Testing 15 moments of five fermion modes

The c are fermion operators, and n = c†c. Does any state have these means?
  (a) ⟨n₁⟩ = 0.64, ⟨n₂⟩ = 0.76, ⟨n₃⟩ = 0.4, ⟨n₅⟩ = 0.76, ⟨n₁n₂⟩ = 0.44, ⟨n₁n₃⟩ = 0.2, ⟨n₁n₄⟩ = 0.08, ⟨n₁n₅⟩ = 0.56, ⟨n₂n₅⟩ = 0.52, ⟨n₃n₄⟩ = 0.2, ⟨c†₁c₅⟩ = 0.08, ⟨n₂c†₁c₃⟩ = 0.08, ⟨n₂c†₁c₅⟩ = 0.08, ⟨n₅c†₂c₄⟩ = −0.12, ⟨c†₁c†₄c₅c₂⟩ = 0
  (b) ⟨n₁⟩ = 0.5, ⟨n₂⟩ = 0.55, ⟨n₃⟩ = 0.9, ⟨n₅⟩ = 0.5, ⟨n₁n₂⟩ = 0.25, ⟨n₁n₃⟩ = 0.45, ⟨n₁n₄⟩ = 0.1, ⟨n₁n₅⟩ = 0.2, ⟨n₂n₅⟩ = 0.1, ⟨n₃n₄⟩ = 0.45, ⟨c†₁c₅⟩ = −0.25, ⟨n₂c†₁c₃⟩ = 0.1, ⟨n₂c†₁c₅⟩ = −0.15, ⟨n₅c†₂c₄⟩ = 0.1, ⟨c†₁c†₄c₅c₂⟩ = 0.05
  (c) ⟨n₁⟩ = 0.42, ⟨n₂⟩ = 0.16, ⟨n₃⟩ = 0.32, ⟨n₅⟩ = 0.82, ⟨n₁n₂⟩ = 0, ⟨n₁n₃⟩ = 0.32, ⟨n₁n₄⟩ = 0.18, ⟨n₁n₅⟩ = 0.02, ⟨n₂n₅⟩ = 0.08, ⟨n₃n₄⟩ = 0, ⟨c†₁c₅⟩ = −0.24, ⟨n₂c†₁c₃⟩ = −0.1, ⟨n₂c†₁c₅⟩ = 0.2, ⟨n₅c†₂c₄⟩ = 0.26, ⟨c†₁c†₄c₅c₂⟩ = 0.02
  (d) ⟨n₁⟩ = 0.74, ⟨n₂⟩ = 0.76, ⟨n₃⟩ = 0.56, ⟨n₅⟩ = 0.74, ⟨n₁n₂⟩ = 0.12, ⟨n₁n₃⟩ = 0.18, ⟨n₁n₄⟩ = 0.32, ⟨n₁n₅⟩ = 0.16, ⟨n₂n₅⟩ = 0.08, ⟨n₃n₄⟩ = 0.18, ⟨c†₁c₅⟩ = −0.24, ⟨n₂c†₁c₃⟩ = −0.22, ⟨n₂c†₁c₅⟩ = 0.22, ⟨n₅c†₂c₄⟩ = 0.36, ⟨c†₁c†₄c₅c₂⟩ = −0.18

(a) For A = x₁·c†₁c₅c₂ + x₂·n₂c₄ + x₃·c†₃c₄c₁ + x₄·n₅c₂ with real x, every state has ⟨A†A + AA†⟩ = xᵀMx ≥ 0 (the T2 condition). Here Mᵢⱼ is the real part of ⟨Oᵢ†Oⱼ + OⱼOᵢ†⟩, for the operators O in A. The given means are real, so the adjoint of each operator has the same mean:
  M₁₁ = ⟨n₁⟩ − ⟨n₁n₂⟩ − ⟨n₁n₅⟩ + ⟨n₂n₅⟩; M₁₂ = ⟨c†₁c†₄c₅c₂⟩; M₁₃ = 0; M₁₄ = ⟨c†₁c₅⟩ − ⟨n₂c†₁c₅⟩
  M₂₂ = ⟨n₂⟩; M₂₃ = −⟨n₂c†₁c₃⟩; M₂₄ = −⟨n₅c†₂c₄⟩
  M₃₃ = ⟨n₃⟩ − ⟨n₁n₃⟩ + ⟨n₁n₄⟩ − ⟨n₃n₄⟩; M₃₄ = 0
  M₄₄ = ⟨n₅⟩
With the given numbers, M = [[0.16, 0, 0, 0], [0, 0.76, −0.08, 0.12], [0, −0.08, 0.08, 0], [0, 0.12, 0, 0.76]]. No principal 2 × 2 minor is negative. Completing squares,
  25xᵀMx = 4x₁² + 2(−x₂ + x₃)² + (1/17)(17x₂ + 3x₄)² + (314/17)x₄².

No square has a negative coefficient, which proves nothing by itself. But the means are those of −|11100⟩ + |11010⟩ + 3|11001⟩ + 2|10101⟩ − |10011⟩ − 2|01110⟩ + 2|01011⟩ − |00111⟩ (created in the order of the modes), of squared norm 25.

(b) With the given numbers, M = [[0.15, 0.05, 0, −0.1], [0.05, 0.55, −0.1, −0.1], [0, −0.1, 0.1, 0], [−0.1, −0.1, 0, 0.5]]. Completing squares,
  20xᵀMx = 2(−x₂ + x₃)² + (1/3)(3x₁ + x₂ − 2x₄)² + (2/39)(13x₂ − 2x₄)² + (110/13)x₄².

The means pass, and are those of −2|11100⟩ + |11010⟩ + |10110⟩ − 2|10101⟩ − 2|01110⟩ + |01101⟩ − |01011⟩ − 2|00111⟩, of squared norm 20.

(c) With the given numbers, M = [[0.48, 0.02, 0, −0.44], [0.02, 0.16, 0.1, −0.26], [0, 0.1, 0.18, 0], [−0.44, −0.26, 0, 0.82]]. Completing squares,
  50xᵀMx = (1/9)(5x₂ + 9x₃)² + (1/24)(24x₁ + x₂ − 22x₄)² + (1/120)(−29x₂ + 50x₄)² − (329/180)x₂².

The squared forms are independent, so a negative coefficient makes xᵀMx negative for some x, and no state has these means. For example, A = 2n₂c₄ + n₅c₂ + c†₁c₅c₂ − c†₃c₄c₁ demands ⟨n₁⟩ + 4⟨n₂⟩ + ⟨n₃⟩ + ⟨n₅⟩ + 2⟨c†₁c₅⟩ − ⟨n₁n₂⟩ − ⟨n₁n₃⟩ + ⟨n₁n₄⟩ − ⟨n₁n₅⟩ + ⟨n₂n₅⟩ − ⟨n₃n₄⟩ + 4⟨n₂c†₁c₃⟩ − 2⟨n₂c†₁c₅⟩ − 4⟨n₅c†₂c₄⟩ + 4⟨c†₁c†₄c₅c₂⟩ ≥ 0, but 0.42 + 4·0.16 + 0.32 + 0.82 + 2·(−0.24) − 0.32 + 0.18 − 0.02 + 0.08 + 4·(−0.1) − 2·0.2 − 4·0.26 + 4·0.02 = −0.12.

(d) With the given numbers, M = [[0.54, −0.18, 0, −0.46], [−0.18, 0.76, 0.22, −0.36], [0, 0.22, 0.52, 0], [−0.46, −0.36, 0, 0.74]]. Completing squares,
  50xᵀMx = (1/26)(11x₂ + 26x₃)² + (1/27)(27x₁ − 9x₂ − 23x₄)² + (1/12690)(−693x₂ + 470x₄)² − (22908/3055)x₂².

No state has these means: A = 2n₂c₄ + 2n₅c₂ + 2c†₁c₅c₂ − c†₃c₄c₁ demands 4⟨n₁⟩ + 4⟨n₂⟩ + ⟨n₃⟩ + 4⟨n₅⟩ + 8⟨c†₁c₅⟩ − 4⟨n₁n₂⟩ − ⟨n₁n₃⟩ + ⟨n₁n₄⟩ − 4⟨n₁n₅⟩ + 4⟨n₂n₅⟩ − ⟨n₃n₄⟩ + 4⟨n₂c†₁c₃⟩ − 8⟨n₂c†₁c₅⟩ − 8⟨n₅c†₂c₄⟩ + 8⟨c†₁c†₄c₅c₂⟩ ≥ 0, but 4·0.74 + 4·0.76 + 0.56 + 4·0.74 + 8·(−0.24) − 4·0.12 − 0.18 + 0.32 − 4·0.16 + 4·0.08 − 0.18 + 4·(−0.22) − 8·0.22 − 8·0.36 + 8·(−0.18) = −0.2.